Finite-size gap criteria for a 5-state chain with a matrix-product ground state

On an infinite chain with the states |0⟩, |1⟩, |2⟩, |3⟩, |4⟩, Ω has amplitudes ⋯A(s₁)A(s₂)⋯, where
A(0) = [[1,0,0], [0,−1,0], [0,0,1]]
A(1) = [[0,0,0], [1,0,0], [0,−1,0]]
A(2) = [[0,0,0], [0,1,0], [0,0,1]]
A(3) = [[0,0,0], [0,0,1], [1,0,0]]
A(4) = [[0,0,1], [1,0,0], [0,1,0]]
In H = Σhᵢ, each h projects 2 adjacent sites on the kernel of their density matrix in Ω. Bound the bulk gap Δ.

All bounds are rounded outwards (lower ones down, upper ones up). The percentage width comes from the printed bounds, as does the percentage after “at least”, which is rounded down.

The entries of A(s₁)A(s₂) give the 2-site states that occur in Ω:
(1,1): |00⟩ + |43⟩
(1,2): −|41⟩ + |44⟩
(1,3): |04⟩ + |40⟩ + |42⟩
(2,1): −|01⟩ − |04⟩ + |10⟩ + |21⟩ + |24⟩ + |33⟩ + |40⟩
(2,2): |00⟩ − |02⟩ − |20⟩ + |22⟩ − |31⟩ + |34⟩
(2,3): −|03⟩ + |14⟩ + |23⟩ + |30⟩ + |32⟩ + |44⟩
(3,1): |03⟩ − |11⟩ − |14⟩ + |23⟩ + |30⟩ + |41⟩ + |44⟩
(3,2): −|01⟩ + |04⟩ + |10⟩ − |12⟩ − |21⟩ + |24⟩ − |40⟩ + |42⟩
(3,3): |00⟩ + |02⟩ − |13⟩ + |20⟩ + |22⟩ + |34⟩ + |43⟩
They span 9 of 25 dimensions. Products of length 2 span all 3×3 matrices and 3 sites have exactly 9 zero-energy states. So on any longer stretch those differ only by their end indices, and Ω is the infinite chain's only one. The range of h is the orthogonal complement, spanned by these vectors:
|02⟩ − |20⟩; |22⟩ − |34⟩; |00⟩ + |31⟩ − |43⟩; |02⟩ + |13⟩ − |31⟩; |13⟩ + |22⟩ + |31⟩
|01⟩ + |10⟩; |01⟩ + |24⟩; |01⟩ − |12⟩ + |33⟩; |04⟩ + |33⟩ − |42⟩; |12⟩ − |21⟩ + |33⟩; |12⟩ + |21⟩ − |40⟩ + |42⟩
|03⟩ + |14⟩; |23⟩ − |30⟩; |03⟩ + |11⟩ + |32⟩; |11⟩ + |23⟩ − |32⟩; |11⟩ − |23⟩ + |41⟩ + |44⟩

H² is H plus anticommutators, and only those of overlapping terms can be negative. Projectors obey {h₁,h₂} ≥ −c(h₁ + h₂), where c² is the largest eigenvalue x < 1 of h₁h₂. Its distinct blocks with such an x above 0:
On the 41 states connected to |000⟩ h₁ and h₂ have ranks 26 and 26; x = 0.796
On the 42 states connected to |001⟩ h₁ and h₂ have ranks 27 and 27; x = 0.765
On the 42 states connected to |003⟩ h₁ and h₂ have ranks 27 and 27; x = 0.786
So c ≤ 0.893: H² ≥ (1 − 2c)H has coefficient −0.786 and fails.

Finite-size criteria. Let εₘ be the least nonzero level of m consecutive terms. Here ε₃ ≥ 0.1130, so for weights wⱼ the translates of (Σwⱼhⱼ)² sum to at least ε₃(Σwⱼ)²H/3, by Cauchy–Schwarz. That sum counts the products of terms n apart with weight qₙ = Σwⱼwⱼ₊ₙ. Compared with q₁H², it lacks only products of commuting terms, which are ≥ 0, and h² = h bounds its excess.
Knabe's flat weights: w = (1, 1, 1), q = (3, 2, 1), so 2H² + H ≥ (3²/3)·0.1130H, which is empty unless ε₃ > 1/3.
Gosset and Mozgunov's j(m + 1 − j): w = (3, 4, 3), q = (34, 24, 9), so 24H² + 10H ≥ (10²/3)·0.1130H, which is empty unless ε₃ > 3/10.

The transfer map E(X) = ΣA(s)XA(s)ᵀ is [[1,0,1], [2,2,1], [1,2,2]] on X₁₁,X₂₂,X₃₃ and [[−1,0,1], [0,0,1], [0,1,1]] on X₁₂,X₂₃,X₃₁ (likewise transposed). From (x + 1)²(x − 4)(x² − x + 1)(x² − x − 1)² = 0 its top eigenvalue is λ = 4, with left eigenvector L = diag(1, 1, 1) and right R = diag(2, 5, 6). The next in modulus is 1.618, so the correlation length is 1.10.

One site has density matrix [[13,0,1,0,0], [0,7,0,0,−3], [1,0,11,0,0], [0,0,0,8,0], [0,−3,0,0,13]]/52. A single mode Σₓe^(ikx)(Oₓ − ⟨O⟩)Ω is orthogonal to Ω, so Δ is at most its energy f/S, where f and S are the Fourier sums over all x of ⟨O₀†HOₓ⟩ and of the connected Cₓ = ⟨O₀†Oₓ⟩. The 9 best distinct bounds from the |s⟩⟨t|, with k the best multiple of π/2 or π/3 for each O:
O | ⟨O⟩ | C₀, C₁, C₂ | f | k | S | Δ ≤
|0⟩⟨1| | 0 | 7/52, −7/208, 1/416 | 0.1396 − 0.03884 cos k | π | 635/2964 | 0.833
|0⟩⟨2| | 1/52 | 571/2704, 71/1352, 37/5408 | 0.233 + 0.0201 cos k | 0 | 0.325 | 0.779
|0⟩⟨3| | 0 | 2/13, −1/52, 3/416 | 0.1663 − 0.04452 cos k | 0 | 19/143 | 0.917
|0⟩⟨4| | 0 | 1/4, −1/208, 3/832 | 0.278 − 0.0250 cos k | 0 | 733/2860 | 0.988
|2⟩⟨3| | 0 | 2/13, 3/104, 3/416 | 0.204 + (257/7475) cos k | 0 | 34/143 | 1.01
|4⟩⟨0| | 0 | 1/4, −1/208, 3/832 | 0.2197 − 0.02163 cos k | 0 | 733/2860 | 0.773
|4⟩⟨1| | −3/52 | 355/2704, −35/2704, −11/1352 | 0.143 − 0.0291 cos k | π/2 | 0.148 | 0.967
|4⟩⟨2| | 0 | 11/52, 5/208, 3/208 | 0.1864 − 0.01530 cos k | 0 | 873/2860 | 0.561
|4⟩⟨3| | 0 | 2/13, 3/104, −1/208 | 0.1066 + 0.03995 cos k | 2π/3 | 0.1357 | 0.639
Optimizing a plane wave of one tensor B that replaces the A's on 1, 2, 3 sites (36, 180, 900 parameters, 9 s) gives Δ ≤ 0.189, 0.172, 0.170 at k = 0.

The lower bounds from each length follow, but no length makes a finite-size criterion positive. A semidefinite program also finds a γ for which H² − γH splits into positive m-term pieces and positive distant products, so Δ ≥ γ.
m | largest matrix | εₘ ≥ | unknowns in the program | γ | seconds
2 | 42 | 0.1079 | 51 | fails (≈ −0.44) | 0.08
3 | 209 | 0.1130 | 2301 | 0.124 | 7

So 0.124 ≤ Δ ≤ 0.170, a width of 27% of the upper bound. The level ε₃ ≤ 0.1131, with 43, 52, 5% of its energy on successive terms, lies at least 8.7% below Δ: the ends put it inside the bulk gap.